Casimir inequalities for the spin-(½, 1, 1) Heisenberg chain with pendant triangles

Each cell n ∈ ℤ has spins aₙ, bₙ and cₙ of lengths ½, 1 and 1 (ħ = 1), and

H = Σₙ [2 aₙ·aₙ₊₁ + 3 (aₙ·bₙ + aₙ·cₙ) + 4 bₙ·cₙ].

Bound the ground-state energy per cell, e, in exact rationals by adding angular momenta.

Bounds are rounded outwards (lower ones down, upper ones up). The gap and percentages come from the printed bounds.

Averaged over n, let x = ⟨aₙ·aₙ₊₁⟩, y = ⟨aₙ·bₙ + aₙ·cₙ⟩/2 and z = ⟨bₙ·cₙ⟩, so that e = 2x + 6y + 4z. A block here is two groups of spins, with one coupling inside each and one between them. The pairs in a group of total length A add up to [A(A + 1) − Σs(s + 1)]/2, and groups of lengths A ≥ B have a scalar product in [−B(A + 1), AB]. A block's lowest level, averaged over its images under the lattice's symmetries, is a linear inequality on the means, and a linear program combines these.

Single bonds give x ≥ −3/4, y ≥ −1 and z ≥ −2, so e ≥ −3/2 − 6 − 8 = −31/2 = −15.5.

Blocks of three spins:
- a₂·(a₁ + a₃) ≥ −½×(1 + 1), so x ≥ −1/2 (the last optimum had −3/4).
- (a₁ + b₁ + c₁)² ≥ 3/4 (spin ½ or more) puts its three pairs' sum at or above (3/4 − 3/4 − 2×2)/2, so 2y + z ≥ −2 (was −4).
Then e = 2x + 3(2y + z) + z ≥ −1 − 6 − 2 = −9. An optimal point is x = −1/2, y = 0, z = −2. Such blocks of four, five or six gain nothing in x, y and z alone.

All two-group blocks of up to six among seven consecutive spins (ordered a₁, b₁, c₁, a₂, …), with 10 unknowns, stay at −9.

From above, take products of blocks in which two groups at full length are coupled to their least total spin. The projection theorem gives the moments, and a bond between blocks has their product. Periods of 1, 2 and 3 cells were searched.
- Single spins, repeated every two cells: point a₁, c₁, b₂ up and b₁, a₂, c₂ down. Then x = −1/4, y = (−2×1/2 + 2×1/2)/4 = 0 and z = −1, so e ≤ −9/2 = −4.5.
- Pairs, repeated every two cells: couple a₁ with a₂ to a singlet, so that ⟨a₁·a₂⟩ = −3/4; couple b₁ with c₁ to a singlet, so that ⟨b₁·c₁⟩ = −2; likewise b₂ with c₂. Then x = (−3/4 + 0)/2 = −3/8, y = 0 and z = −2, so e ≤ −35/4 = −8.75.
- Up to five spins: nothing lower was found.

Numerically, locally translation-invariant density matrices on 8 spins certify e ≥ −9.00001 (0.6 s for the best cluster tried), and a matrix-product state of bond dimension 32 certifies e ≤ −8.886 (2 s). The gap between the rational bounds −9 and −35/4 is 0.250, about 2.8% of |e| ≈ 8.886.

The matrix-product state has x = −0.443, y = 0.000 and z = −2.000 (uncertified). Its excess over −9, which includes its own error, is the sum of each inequality's slack times its multiplier:

inequality | slack | multiplier | product
x ≥ −1/2 | 0.057 | 2 | 0.114
2y + z ≥ −2 | 0.000 | 3 | 0.000
z ≥ −2 | 0.000 | 1 | 0.000

These products, from the rounded means, add up to 0.114.

With coupling J on the z bonds, e = 2x + 6y + Jz. Other blocks then matter too:
- a₁·(b₁ + c₁) ≥ −½×(2 + 1), so y ≥ −3/4.
- With b₁ + c₁ of length 0, 1 or 2, 4 a₁·(b₁ + c₁) + b₁·c₁ is at least 0 − 2 = −2, −4 − 1 = −5 or −6 + 1 = −5, so 8y + z ≥ −5.
- a₁·(b₁ + c₁ + a₂) ≥ −½×(5/2 + 1), so x + 2y ≥ −7/4.
- a₂·(a₁ + b₂ + c₂ + a₃) ≥ −½×(3 + 1), so x + y ≥ −1.

J | optimal x, y, z | e ≥
0 to 1/2 | −1/4, −3/4, 1 | −5 + J
1/2 to 3 | −1/2, −1/2, −1 | −4 − J
3 to 12 | −1/2, 0, −2 | −1 − 2J